One electron on the bare nuclei of C₃H₅NO₂ (SMILES O=[N+]([O-])C1CC1)

The 11 nuclei of C₃H₅NO₂ are fixed by this idealized Z-matrix, in bohr and degrees:
O1
N2 O1 2.33
O3 N2 2.33 O1 126.7
C4 N2 2.78 O1 116.7 O3 −178
C5 C4 2.85 N2 118.2 O1 −125
C6 C5 2.84 C4 60.2 N2 108
H7 C4 2.04 N2 112.6 O1 89
H8 C5 2.05 C4 118.8 C6 −108
H9 C5 2.05 C4 117.6 C6 108
H10 C6 2.05 C4 118.8 C5 108
H11 C6 2.05 C4 117.6 C5 −108
One nonrelativistic electron in ℝ³ has H = −½Δ − Σ Zᵢ/rᵢ in atomic units. We enclose the deepest levels of this ion, C₃H₅NO₂⁴⁵⁺.

Bounds are rounded outwards (lower ones down, upper ones up). Percentages come from the printed numbers.

Near a nucleus Z, the other 10 attract by Φ + U₁ + U₂ + …, where the multipole Uₗ has the angular mean square (Mₗrˡ)²/(2l+1), so M₁ is the field. Its 1s level should be near e = −Z²/2 − Φ. Distances are shown rounded, but all sums use them unrounded.
O1: Φ = 7/2.33 + 8/4.16 + 6/4.36 + 6/6.59 + 6/5.62 + 1/5.39 + 1/6.99 + 1/8.39 + 1/5.38 + 1/7.11 ≈ 9.054, so e ≈ −41.054. The fields, 1.3 from N2, 0.46 from O3, 0.32 from C4, 0.19 from C6 and 6 more, combine to M₁ = 2.27; M₂ = 0.681 and M₃ = 0.250.
N2: Φ = 2×8/2.33 + 6/2.78 + 6/4.83 + 6/4.84 + 1/4.03 + 1/5.19 + 1/6.53 + 1/5.20 + 1/6.54 ≈ 12.447, so e ≈ −36.947. The fields, 1.5 from O1, 1.5 from O3, 0.78 from C4, 0.26 from C5 and 6 more, combine to M₁ = 0.214; M₂ = 0.871 and M₃ = 0.519.
O3: Φ = 8/4.16 + 7/2.33 + 6/4.35 + 6/5.62 + 6/6.60 + 2×1/5.39 + 1/7.11 + 1/7.002 + 1/8.39 ≈ 9.054, so e ≈ −41.054. The fields, 1.3 from N2, 0.46 from O1, 0.32 from C4, 0.19 from C5 and 6 more, combine to M₁ = 2.27; M₂ = 0.682 and M₃ = 0.250.
C4: Φ = 8/4.36 + 7/2.78 + 8/4.35 + 2×6/2.85 + 1/2.04 + 2×1/4.24 + 2×1/4.21 ≈ 11.837, so e ≈ −29.837. The fields, 0.91 from N2, 0.74 from C5, 0.74 from C6, 0.42 from O3 and 6 more, combine to M₁ = 1.24; M₂ = 0.453 and M₃ = 0.268.
C5: Φ = 8/6.59 + 7/4.83 + 8/5.62 + 6/2.85 + 6/2.84 + 1/4.24 + 2×1/2.05 + 1/4.22 + 1/4.21 ≈ 9.989, so e ≈ −27.989. The fields, 0.74 from C6, 0.74 from C4, 0.30 from N2, 0.25 from O3 and 6 more, combine to M₁ = 1.66; M₂ = 0.347 and M₃ = 0.193.
C6: Φ = 8/5.62 + 7/4.84 + 8/6.60 + 6/2.85 + 6/2.84 + 1/4.24 + 1/4.22 + 1/4.21 + 2×1/2.05 ≈ 9.984, so e ≈ −27.984. The fields, 0.74 from C5, 0.74 from C4, 0.30 from N2, 0.25 from O1 and 6 more, combine to M₁ = 1.65; M₂ = 0.347 and M₃ = 0.193.

Cutting space into disjoint balls and their exterior, with Neumann conditions, lowers every level. For a nucleus alone in a ball of radius d, the slopes of hydrogen's regular s and p solutions at Zd give floors, in units of Z²: O (d = 0.7) has its first two levels above −0.503×64 and −0.181×64; N (d = 0.8) has its first two levels above −0.503×49 and −0.181×49; C (d = 0.9) has its first two levels above −0.504×36 and −0.183×36; H (d = 0.6) has no level under −2.557. In N2's ball the others attract by at most Σ Z/(distance − 0.8) ≈ 2×8/1.53 + 6/1.98 + 6/4.03 + 6/4.04 + 1/3.23 + 1/4.39 + 1/5.73 + 1/4.40 + 1/5.74, which rounds up to 17.6. The exterior's potential is harmonic, so it is lowest on some ball's surface. For each ball, here are that attraction, the floors under its first two levels, and the floor under the potential on its surface.
ball | others | first | second | surface
O1, O3 | 11.4 | −43.6 | −23.0 | −22.9
N2 | 17.6 | −42.3 | −26.5 | −26.4
C4 | 16.6 | −34.8 | −23.2 | −23.3
C5, C6 | 13.7 | −31.9 | −20.3 | −20.4
H7 (the worst H) | 13.7 | −16.3 | – | −15.4
So at most 6 levels lie under ρ = −26.5, set by N2's second level, and the ground energy is at least −43.6, against −1058 for the united atom.

With that count, Temple's lower bound lies about σ²/(−26.5 − e) under the energy of a trial function with variance σ². A plain 1s has σ² ≈ M₁²/Z² + 9M₂²/2Z⁴ + 45M₃²/Z⁶. The factor 1 + Σ Uₗ(1/(lZ²) + r/((l+1)Z)), over l ≤ L, cancels those multipoles and gains about 9M₁²/4Z⁴ + 15M₂²/2Z⁶ + 525M₃²/8Z⁸.
O1: σ² ≈ 2.27²/64 + 0.681²/910 + 0.250²/5825 ≈ 0.081, and with every remainder bounded it is at most 0.081, costing 0.081/14.6 = 0.0055. Polarizing gains 0.0028 + 1.3×10⁻⁵ + 2.4×10⁻⁷, and leaves σ² ≤ 0.00082, 8.2×10⁻⁵, 6.5×10⁻⁵ for L = 1, 2, 3.
N2: σ² ≈ 0.214²/49 + 0.871²/534 + 0.519²/2614 ≈ 0.0025, and with every remainder bounded it is at most 0.0026, costing 0.0026/10.4 = 0.00025. Polarizing gains 4.3×10⁻⁵ + 4.8×10⁻⁵ + 3.1×10⁻⁶, and leaves σ² ≤ 0.0016, 0.00012, 6.3×10⁻⁶ for L = 1, 2, 3.
O3: σ² ≈ 2.27²/64 + 0.682²/910 + 0.250²/5825 ≈ 0.081, and with every remainder bounded it is at most 0.081, costing 0.081/14.6 = 0.0055. Polarizing gains 0.0028 + 1.3×10⁻⁵ + 2.4×10⁻⁷, and leaves σ² ≤ 0.00082, 8.2×10⁻⁵, 6.5×10⁻⁵ for L = 1, 2, 3.
C4: σ² ≈ 1.24²/36 + 0.453²/288 + 0.268²/1037 ≈ 0.043, and with every remainder bounded it is at most 0.045, costing 0.045/3.34 = 0.013. Polarizing gains 0.0027 + 3.3×10⁻⁵ + 2.8×10⁻⁶, and leaves σ² ≤ 0.00085, 0.00017, 6.9×10⁻⁵ for L = 1, 2, 3.
C5: σ² ≈ 1.66²/36 + 0.347²/288 + 0.193²/1037 ≈ 0.077, and with every remainder bounded it is at most 0.078, costing 0.078/1.49 = 0.052. Polarizing gains 0.0048 + 1.9×10⁻⁵ + 1.5×10⁻⁶, and leaves σ² ≤ 0.0011, 0.00026, 0.00021 for L = 1, 2, 3.
C6: σ² ≈ 1.65²/36 + 0.347²/288 + 0.193²/1037 ≈ 0.076, and with every remainder bounded it is at most 0.077, costing 0.077/1.48 = 0.052. Polarizing gains 0.0047 + 1.9×10⁻⁵ + 1.5×10⁻⁶, and leaves σ² ≤ 0.0011, 0.00025, 0.00021 for L = 1, 2, 3.

Lehmann's method treats the 6 functions together: if (H−λ)(H−ρ) is negative on the span of m of them, m levels lie between λ and ρ. Terms between sites are bounded by Cauchy–Schwarz. This and Ritz's upper bounds take 0.8 s of interval arithmetic. The table has each level's enclosure without polarization, its widths before rounding as L grows, and the best enclosure.
level | near | L=0 | widths at L=1, 2, 3 | best | width/Φ
1 | O1 | [−41.0599, −41.0543] | 6×10⁻⁵, 5×10⁻⁶, 4×10⁻⁶ | [−41.057156, −41.057151] | 6×10⁻⁵%
2 | O3 | [−41.0591, −41.0535] | 6×10⁻⁵, 5×10⁻⁶, 4×10⁻⁶ | [−41.056363, −41.056358] | 6×10⁻⁵%
3 | N2 | [−36.94740, −36.94715] | 0.0002, 1×10⁻⁵, 7×10⁻⁷ | [−36.9472476, −36.9472468] | 6×10⁻⁶%
4 | C4 | [−29.850, −29.836] | 0.0003, 5×10⁻⁵, 2×10⁻⁵ | [−29.83931, −29.83928] | 0.0003%
5 | C5 | [−28.042, −27.989] | 0.0007, 0.0002, 0.0002 | [−27.9943, −27.9940] | 0.003%
6 | C6 | [−28.037, −27.984] | 0.0007, 0.0002, 0.0002 | [−27.9890, −27.9888] | 0.002%

Only the rounding of the Z-matrix makes Φ differ within {O1, O3} and {C5, C6}, which symmetry would make equivalent. The C levels spread over at least 1.85, from C4 up to C6. To more digits C5's e is in [−27.9892444, −27.9892443], so level 5 lies between 0.00475 and 0.00506 below it. The balls' −43.6 was 6.2% too low.